N-representability conditions along a potential curve: starting from two C–H σ bonds and one C–O π bond of the molecule CC(=O)C(C)Cl

We compare three geometries.
A. The molecule C₄H₇ClO (SMILES CC(=O)C(C)Cl, with its heavy atoms numbered from the left). Bond lengths in Å: C2–O 1.20; C1–H7, C1–H9 1.09.
B. The molecule C₄H₇ClO, with its C1–H7, C1–H8 and C1–H9 bonds stretched from 1.09 to 1.25 Å. Bond lengths in Å: C2–O 1.20.
C. The molecule C₄H₇ClO, with its C1–H7, C1–H8 and C1–H9 bonds stretched from 1.09 to 1.95 Å. Bond lengths in Å: C2–O 1.20.

We keep 6 electrons in 6 atom-centred combinations of RHF/6-31G orbitals, and freeze the other 50. They are 1 = sp(C1→H7), 2 = s(H7), 3 = sp(C1→H9), 4 = s(H9), 5 = p(C2), 6 = p(O).

H = Σ h_pq E_pq + ½ Σ (pq|rs)(E_pq E_rs − δ_qr E_ps), where E_pq = a_p†a_q + b_p†b_q, and a and b annihilate up and down electrons. Our bounds are for this finite model, defined by these rounded integrals, with h_pq = h_qp, (pq|rs) = (qp|rs) = (rs|pq) and all others zero. Repulsion integrals under 5 were replaced by their mean field. All energies are in millihartree. H leaves out the nuclear repulsion and the frozen electrons' energy, which change with the geometry, so only the gaps can be compared between geometries. Each integral is given at A/B/C.
h11 = −2427/−2338/−2059, h22 = −1894/−1830/−1549, h33 = −2448/−2354/−2077, h44 = −1924/−1862/−1582, h55 = −1831/−1806/−1720, h66 = −1860/−1851/−1817, h12 = −402/−307/−102, h13 = −118/−112/−93, h14 = −58/−45/−25, h15 = −90/−90/−87, h16 = 12/13/8, h23 = −55/−40/−22, h24 = −31/−29/−7, h25 = 4/1/2, h26 = 2/3/1, h34 = −408/−308/−104, h35 = 15/14/15, h36 = −3/−2/−2, h45 = −10/−7/3, h46 = 5/3/0, h56 = −170/−170/−171
(11|11) = 784/759/680, (11|22) = 489/450/326, (11|33) = 652/623/538, (11|44) = 379/345/253, (11|55) = 307/304/294, (11|66) = 207/206/202, (22|22) = 826/788/666, (22|33) = 377/343/247, (22|44) = 262/237/167, (22|55) = 235/225/189, (22|66) = 170/165/147, (33|33) = 787/761/675, (33|44) = 491/450/328, (33|55) = 303/300/290, (33|66) = 215/214/213, (44|44) = 822/781/649, (44|55) = 229/220/187, (44|66) = 199/195/177, (55|55) = 649/648/643, (55|66) = 371/370/369, (66|66) = 812/811/810
(12|12) = 14/12/8, (13|13) = 70/65/48, (14|14) = 6/0/0, (23|23) = 5/0/0, (34|34) = 14/12/8, (56|56) = 5/5/5
(11|12) = 0/0/−9, (11|13) = 30/28/19, (11|14) = 19/16/10, (11|15) = −8/−8/−7, (11|23) = 7/5/0, (11|24) = −5/0/0, (11|34) = −22/−22/−22, (11|56) = −5/−5/−5, (22|12) = 28/15/−5, (22|13) = 25/22/10, (22|14) = 13/12/5, (22|23) = −18/−16/−5, (22|24) = −7/−5/0, (22|26) = 0/0/5, (22|34) = −7/−6/0, (33|12) = −21/−21/−20, (33|13) = 28/27/16, (33|14) = 8/5/0, (33|15) = −7/−7/−5, (33|16) = 0/0/5, (33|23) = 18/15/9, (33|24) = −5/0/0, (33|34) = 0/−5/−10, (33|35) = 6/6/6, (44|12) = −7/−6/0, (44|13) = 24/20/8, (44|14) = −17/−15/−5, (44|23) = 12/11/5, (44|24) = −7/−5/0, (44|34) = 25/13/−5, (55|13) = −16/−16/−15, (55|15) = 0/−5/−5, (55|34) = 0/0/−5, (55|35) = 0/0/5, (55|56) = −9/−9/−8, (66|13) = −5/−5/−6, (66|56) = −16/−16/−15
(12|13) = 7/5/0, (13|14) = −5/0/0, (13|23) = −5/0/0, (13|34) = 6/0/0

We want one set of conditions that bounds the energy E of the lowest singlet well at all three geometries. Which are needed where? The variational 2-RDM (two-electron reduced density matrix) lower bound, or bootstrap, is a semidefinite program. Its unknowns are the one- and two-body moments (expectation values), and it minimizes ⟨H⟩ under conditions that the true state meets. The moments that it finds, the minimizer, need not be those of any state. They can be taken real, and averaged over spin rotations. We start with the sum rules ⟨N⟩ = 6, ⟨E_pq N⟩ = 6⟨E_pq⟩ and ⟨S²⟩ = 0, and with ⟨O†O⟩ ≥ 0 for every O that removes two electrons (the P condition), adds two (Q) or moves one (G). At each step we try further conditions, going on to larger ones, up to a limit, if none gains much. We shortlist them by their results, and from that list keep the cheapest that lowers the largest gap at least nine tenths as much as the best.

For orbital 1, say, α1 = a1†a1, β1 = b1†b1, α1′ = 1 − α1, n1 = E11, q1 = n1 − 1, S1 is its spin, and s1 projects on single occupation. Numbers are computed in floating point unless they are called proved. Proved bounds are rounded outwards. Unproved energies and gains can be off by 1 in their last digit, as we round them so that they add up. Working uses the printed numbers, an expectation value given without working uses the unrounded moments, and a 0 may be a small number rounded.

The upper bounds come from trial states. Their main configurations are given as the number of electrons in each orbital, with their weights rounded down.
At A, the lowest singlet eigenvector is at −9196.854, with 111111 20.7%, 111102 10.3%, 201111 9.7%, 112011 9.6%, 110211 5.2%, 112002 5.1%.
At B, the lowest singlet eigenvector is at −8731.077, with 111111 22.7%, 111102 11.2%, 201111 9.0%, 112011 9.0%, 110211 5.4%, 021111 5.3%.
At C, the lowest singlet eigenvector is at −7477.985, with 111111 34.5%, 111102 16.1%, 112011 6.5%, 201111 5.8%, 110211 4.6%, 021111 4.1%.

Step 1. P, Q and G leave gaps of 1.933, 2.533 and 5.636.

We look at A. We show a few of the moments, rounded, in units of 10⁻⁴. We mostly pick ones that differ a lot from the trial state's, or that a test below depends on.
moment | meaning | trial state | minimizer
q4q6 | excess electrons in s(H9) times excess electrons in p(O) | −437 | −475
S1·S5 | spin correlation of sp(C1→H7) and p(C2) | −117 | −210
S1·S6 | spin correlation of sp(C1→H7) and p(O) | 33 | 119
S2·S5 | spin correlation of s(H7) and p(C2) | 31 | 107
S2·S6 | spin correlation of s(H7) and p(O) | −121 | −213
E51 | an electron from sp(C1→H7) to p(C2) | 1509 | 1566
E31² | a pair from sp(C1→H7) to sp(C1→H9) | −67 | −113
Against the trial state, the minimizer changes the terms of H that move no electrons by −3.25. Among the others, it saves most on moving an electron from sp(C1→H7) to p(C2) (−1.23).

To find the numbered tests, we scan thousands of simple inequalities at the minimizer, and pick a few that it breaks, favouring short ones with a large estimated gain.

Erdahl's T1 condition is ⟨O†O + OO†⟩ ≥ 0 for any sum O of products of three annihilators. The three-body terms cancel.
(1) This tests the amplitude for moving two electrons from sp(C1→H7) and p(C2) to sp(C1→H9) and p(O) with the T1 operators u = a3a4a6, v = a1a2a5 and w = a1a4a5, writing (u,v) for ⟨u†v + vu†⟩.
(u,u) = ⟨α3α4α6 + α3′α4′α6′⟩ = ⟨¼ + ¼ q3q4 + ¼ q3q6 + ¼ q4q6 + ⅓ S3·S4 + ⅓ S3·S6 + ⅓ S4·S6⟩ = 2500 + ¼(−4159) + ¼(459) + ¼(−475) + ⅓(−4362) + ⅓(−11) + ⅓(5) = 0.25
(v,v) = ⟨α1α2α5 + α1′α2′α5′⟩ = ⟨¼ + ¼ q1q2 + ¼ q1q5 + ¼ q2q5 + ⅓ S1·S2 + ⅓ S1·S5 + ⅓ S2·S5⟩ = 2500 + ¼(−4045) + ¼(−489) + ¼(370) + ⅓(−4272) + ⅓(−210) + ⅓(107) ≈ 0.7
(w,w) = ⟨α1α4α5 + α1′α4′α5′⟩ = ⟨¼ + ¼ q1q4 + ¼ q1q5 + ¼ q4q5 + ⅓ S1·S4 + ⅓ S1·S5 + ⅓ S4·S5⟩ = 2500 + ¼(67) + ¼(−489) + ¼(414) + ⅓(−139) + ⅓(−210) + ⅓(−4) ≈ 2380
(u,v) = 0
(u,w) = ⟨a3†a6†a5a1⟩ = ⟨⅙ E31E65 − ⅙ E61E35⟩ = ⅙(−314) − ⅙(148) = −77
(v,w) = ⟨−a4†a2 + a4†a2α1 + a4†a2α5⟩ = ⟨−⅙ E42 + ⅙ E42q1 + ⅙ E42q5 − ⅙ E12E41 − ⅙ E52E45⟩ = −⅙(299) + ⅙(2) + ⅙(−107) − ⅙(−132) − ⅙(−11) = −43.5
For O = 20u + 11v + w, (O,O) = 400(0.25) + 121(0.7) + 2380 + 440(0) + 40(−77) + 22(−43.5) ≈ −1472, which is impossible. The trial state gives 2021. Mixing in 1472/3493 ≈ 42% of the trial state would repair it, so alone it can close at most that much of the gap.

We look at B.
moment | meaning | trial state | minimizer
S1·S3 | spin correlation of sp(C1→H7) and sp(C1→H9) | 152 | 211
S1·S5 | spin correlation of sp(C1→H7) and p(C2) | −160 | −270
S1·S6 | spin correlation of sp(C1→H7) and p(O) | 61 | 160
S3·S4 | spin correlation of sp(C1→H9) and s(H9) | −4543 | −4575
E51 | an electron from sp(C1→H7) to p(C2) | 1687 | 1769
Against the trial state, the minimizer changes the terms of H that move no electrons by −4.26. Among the others, it saves most on moving an electron from sp(C1→H7) to p(C2) (−1.75).

T2 is like T1, but for products of a creator followed by two annihilators.
(2) This tests the amplitude for moving an electron from s(H9) to p(C2) with the T2 operators u = b3†a3a4, v = b1†a1a4 and w = b3†a3a5.
(u,u) = ⟨α3β3′α4 + α3′β3α4′⟩ = ⟨½ s3 + ⅔ S3·S4⟩ = ½(6109) + ⅔(−4575) = 4.5
(v,v) = ⟨α1β1′α4 + α1′β1α4′⟩ = ⟨½ s1 + ⅔ S1·S4⟩ = ½(6086) + ⅔(−217) ≈ 2898
(w,w) = ⟨α3β3′α5 + α3′β3α5′⟩ = ⟨½ s3 + ⅔ S3·S5⟩ = ½(6109) + ⅔(−17) ≈ 3043
(u,v) = ⟨−a1†b3†b1a3⟩ = ⟨⅔ S1·S3⟩ = ⅔(211) ≈ 141
(u,w) = ⟨a5†a4α3 − a5†a4β3⟩ = ⟨−⅙ E54 − ⅙ E54q3 − ⅓ E34E53⟩ = −⅙(−183) − ⅙(150) − ⅓(−318) = 111.5
(v,w) = 0
For O = 20u − v − w, (O,O) = 400(4.5) + 2898 + 3043 − 40(141) − 40(111.5) + 2(0) = −2359, which is impossible. The trial state gives 2148. So alone it can close at most 2359/4507 ≈ 52% of the gap.

We look at C.
moment | meaning | trial state | minimizer
s2 | s(H7) singly occupied | 7669 | 7725
S1·S5 | spin correlation of sp(C1→H7) and p(C2) | −377 | −581
S2·S4 | spin correlation of s(H7) and s(H9) | 179 | 342
S3·S4 | spin correlation of sp(C1→H9) and s(H9) | −5433 | −5465
E51 | an electron from sp(C1→H7) to p(C2) | 2124 | 2319
Against the trial state, the minimizer changes the terms of H that move no electrons by −7.53. Among the others, it saves most on moving an electron from sp(C1→H7) to p(C2) (−3.88).

(3) This tests the amplitude for moving an electron from sp(C1→H7) to s(H9) with the T2 operators u = b3†a3a4, v = b1†a1a4 and w = b3†a1a3.
(u,u) = ⟨α3β3′α4 + α3′β3α4′⟩ = ⟨½ s3 + ⅔ S3·S4⟩ = ½(7366) + ⅔(−5465) ≈ 40
(v,v) = ⟨α1β1′α4 + α1′β1α4′⟩ = ⟨½ s1 + ⅔ S1·S4⟩ = ½(7395) + ⅔(−509) ≈ 3358
(w,w) = ⟨α1α3β3′ + α1′α3′β3⟩ = ⟨½ s3 + ⅔ S1·S3⟩ = ½(7366) + ⅔(435) = 3973
(u,v) = ⟨−a1†b3†b1a3⟩ = ⟨⅔ S1·S3⟩ = ⅔(435) = 290
(u,w) = ⟨−a4†a1α3 + a4†a1β3⟩ = ⟨⅙ E41 + ⅙ E41q3 + ⅓ E31E43⟩ = ⅙(192) + ⅙(−575) + ⅓(1223) ≈ 344
(v,w) = ⟨−a4†b3†b1a3⟩ = ⟨−⅙ E41 − ⅙ E41q3 − ⅓ E31E43⟩ = −⅙(192) − ⅙(−575) − ⅓(1223) ≈ −344
For O = 11u − v − w, (O,O) = 121(40) + 3358 + 3973 − 22(290) − 22(344) + 2(−344) = −2465, which is impossible. The trial state gives 2018.

(4) This tests the amplitude for moving an electron from s(H7) to p(C2) with the T1 operators u = a1a2b2, v = b1a2a5 and w = b1a2a3.
(u,u) = ⟨α1α2β2 + α1′α2′β2′⟩ = ⟨½ − ½ s2 + ½ q1q2⟩ = 80
(v,v) = ⟨β1α2α5 + β1′α2′α5′⟩ = ⟨¼ + ¼ q1q2 + ¼ q1q5 + ¼ q2q5 − ⅓ S1·S2 − ⅓ S1·S5 + ⅓ S2·S5⟩ = 3989
(w,w) = ⟨β1α2α3 + β1′α2′α3′⟩ = ⟨¼ + ¼ q1q2 + ¼ q1q3 + ¼ q2q3 − ⅓ S1·S2 − ⅓ S1·S3 + ⅓ S2·S3⟩ = 3372
(u,v) = ⟨−a5†b1†b2a1⟩ = ⟨−⅙ E52 − ⅙ E52q1 − ⅓ E12E51⟩ = −548
(u,w) = ⟨−a3†b1†b2a1⟩ = ⟨−⅙ E32 − ⅙ E32q1 − ⅓ E12E31⟩ = −304
(v,w) = ⟨−a5†a3 + a5†a3β1 + a5†a3α2⟩ = ⟨⅓ E53q1 + ⅙ E53q2 + ⅙ E13E51 − ⅙ E23E52⟩ = 143
For O = 15u + 2v + w, (O,O) = 225(80) + 4(3989) + 3372 + 60(−548) + 30(−304) + 4(143) = −4100, which is impossible. The trial state gives 1703.

T2′ extends T2 by letting each of its two squares add its own single annihilators, on any of the same orbitals, to O. Braces limit O to some orbitals. Three sets in braces give the orbitals for each of O's three factors. Doublet or quartet limits O to that spin. We can ask that a few orbitals have a positive reduced density matrix, with only the electron numbers and spins that the other orbitals can complete. Its higher moments are new unknowns, shared with any other condition on those orbitals.
A condition's cost is its number of Lagrange multipliers: one for an equation or inequality, and r(r + 1)/2 for each spin block with r rows, which makes 2034 for P, Q and G. Its gain is the rise in the bound when we add it and solve again.
To search for good orbitals for a type of condition, we estimate the gains of many choices at one geometry, solve with up to three of the most promising, and list the best at that geometry. Other candidates may just take the orbitals of a numbered test. In all we solve with 33 conditions, and list 16. From a long list like this one we also drop some at random, but never the best of all at that geometry.
condition | cost | gain at A | gain at B | gain at C | largest gap
(1) alone | 1 | 0.024 | 0.000 | 0.000 | 5.636
(2) alone | 1 | 0.000 | 0.133 | 0.000 | 5.636
(2) with any coefficients | 6 | 0.000 | 0.179 | 0.000 | 5.636
(4) with any coefficients | 6 | 0.000 | 0.000 | 0.202 | 5.434
T1 on {1,5,6} | 37 | 0.079 | 0.116 | 0.182 | 5.454
T1 on {1,3,4} | 37 | 0.016 | 0.069 | 0.232 | 5.404
quartet T2 on {2,3}†{1,3,4}{2,3,4} | 78 | 0.072 | 0.188 | 0.281 | 5.355
density matrix of {1,3,4} | 105 | 0.161 | 0.300 | 0.801 | 4.835
quartet T2 on {1,2,3}†{3,4}{1,4,5} | 120 | 0.232 | 0.393 | 0.570 | 5.066
T2 on {1,3}†{1,3}{3,4} | 126 | 0.000 | 0.044 | 0.142 | 5.494
T1 on {1,3}{2,4}{5,6} | 172 | 0.049 | 0.056 | 0.001 | 5.635
T2 on {1,3,4} | 423 | 0.030 | 0.102 | 0.385 | 5.251
density matrix of {1,2,3,5} | 860 | 1.174 | 1.564 | 2.682 | 2.954
T1 on {1,2,3,4,5} | 875 | 1.365 | 1.701 | 3.018 | 2.618
T1 on {1,6}{1,2,4,5}{2,3,5,6} | 1126 | 0.959 | 1.407 | 2.947 | 2.689
T2′ on {1,2,3,4,5}†{1,3}{1,4} | 1155 | 0.617 | 0.780 | 1.184 | 4.452
We keep T1 on {1,2,3,4,5}, and the gaps become 0.568, 0.832 and 2.618.

Step 2. The largest gap is at C.
moment | meaning | trial state | minimizer
S1·S5 | spin correlation of sp(C1→H7) and p(C2) | −377 | −528
S1·S6 | spin correlation of sp(C1→H7) and p(O) | 266 | 405
S2·S6 | spin correlation of s(H7) and p(O) | −493 | −642
E51 | an electron from sp(C1→H7) to p(C2) | 2124 | 2261
E31² | a pair from sp(C1→H7) to sp(C1→H9) | 112 | 87

We solve with 9 conditions, and list 4.
condition | cost | gain at A | gain at B | gain at C | largest gap
quartet T2 on {1,4,5,6}†{1,5,6}{2,5,6} | 300 | 0.057 | 0.092 | 0.293 | 2.325
doublet T2 on {1,2,3,5,6}†{6}{1,5,6} | 325 | 0.010 | 0.018 | 0.152 | 2.466
T2 on {1,2,3,5,6}†{1,6}{5,6} | 750 | 0.019 | 0.036 | 0.285 | 2.333
T1 on {1,2,3,5,6} | 875 | 0.178 | 0.275 | 0.857 | 1.761
We keep T1 on {1,2,3,5,6}, and the gaps become 0.390, 0.557 and 1.761.

Step 3. The largest gap is at C.
moment | meaning | trial state | minimizer
S2·S6 | spin correlation of s(H7) and p(O) | −493 | −520
S3·S6 | spin correlation of sp(C1→H9) and p(O) | 43 | 25
S4·S6 | spin correlation of s(H9) and p(O) | −46 | −29
E51 | an electron from sp(C1→H7) to p(C2) | 2124 | 2176
E53 | an electron from sp(C1→H9) to p(C2) | −492 | −525

We solve with 16 conditions, and list 8.
condition | cost | gain at A | gain at B | gain at C | largest gap
density matrices of {1,2,3}, {1,2,4}, {1,2,5} and {1,2,6} | 420 | 0.000 | 0.000 | 0.004 | 1.757
density matrix of {1,3,5,6} | 860 | 0.124 | 0.186 | 0.469 | 1.292
T1 on {1,3,4,5,6} | 875 | 0.056 | 0.067 | 0.033 | 1.728
T2 on {1,2,3,4,5}†{1,3,4}{1,3,4} | 1155 | 0.000 | 0.000 | 0.010 | 1.751
doublet T2 on {1,2,3,4}†{3,4}{1,2,3,4} | 1176 | 0.000 | 0.000 | 0.025 | 1.736
density matrices of {1,2,3,4} and {1,3,5,6} | 1720 | 0.190 | 0.273 | 0.973 | 0.788
all of T1 | 2695 | 0.199 | 0.246 | 0.553 | 1.208
T2′ on {1,2,3,4} | 2928 | 0.008 | 0.014 | 0.178 | 1.583
We keep the density matrices of {1,2,3,4} and {1,3,5,6}, and the gaps become 0.200, 0.284 and 0.788.

Step 4. The largest gap is at C.
moment | meaning | trial state | minimizer
S3·S5 | spin correlation of sp(C1→H9) and p(C2) | −38 | −54
S3·S6 | spin correlation of sp(C1→H9) and p(O) | 43 | 57
S4·S5 | spin correlation of s(H9) and p(C2) | 21 | 31
E51 | an electron from sp(C1→H7) to p(C2) | 2124 | 2149
E62 | an electron from s(H7) to p(O) | −1591 | −1631

We solve with 11 conditions, and list 7.
condition | cost | gain at A | gain at B | gain at C | largest gap
density matrices of {1,2,5}, {1,2,6} and {1,4,5} | 315 | 0.000 | 0.001 | 0.004 | 0.784
density matrices of {1,2,5}, {1,2,6}, {1,4,5} and {1,4,6} | 420 | 0.000 | 0.001 | 0.004 | 0.784
quartet T2 on {3,4}†{1,3,4,5,6}{2,3,4,5,6} | 465 | 0.005 | 0.003 | 0.004 | 0.784
doublet T2 on {1,2,4,5,6}†{5,6}{2,5,6} | 820 | 0.000 | 0.000 | 0.001 | 0.787
density matrix of {1,3,4,5} | 860 | 0.093 | 0.136 | 0.393 | 0.395
all of T1 | 2695 | 0.084 | 0.090 | 0.142 | 0.646
T2 on {1,2,3,4,5,6}†{1,2,6}{2,4,5} | 6429 | 0.026 | 0.023 | 0.012 | 0.776
We keep the density matrix of {1,3,4,5}, and the gaps become 0.107, 0.148 and 0.395.

The non-parallelity error, the largest gap less the smallest, has gone from 3.703 to 0.288. For comparison, P, Q and G would leave 0.191, 0.311 and 1.208 with all of T1 at a cost of 2695, or 0.012, 0.027 and 0.215 with all of T2′ at a cost of 30201.

For the conditions that we kept, the Lagrange multipliers write H as a constant plus terms with nonnegative expectation values (a sum-of-squares certificate, too long to print). Rounding them and the trial states, checking in exact arithmetic and rounding the result outwards proves −9196.962 ≤ E(A) ≤ −9196.853, −8731.226 ≤ E(B) ≤ −8731.077 and −7478.381 ≤ E(C) ≤ −7477.985.
Evaluating the certificate in the trial state shows where the remaining gap at C is, rounded so as to add up: 0.006 in P, 0.008 in Q, 0.093 in G, 0.033 in T1 on {1,2,3,4,5}, 0.059 in T1 on {1,2,3,5,6}, 0.187 in the density matrices of {1,2,3,4} and {1,3,5,6} and 0.009 in the density matrix of {1,3,4,5}.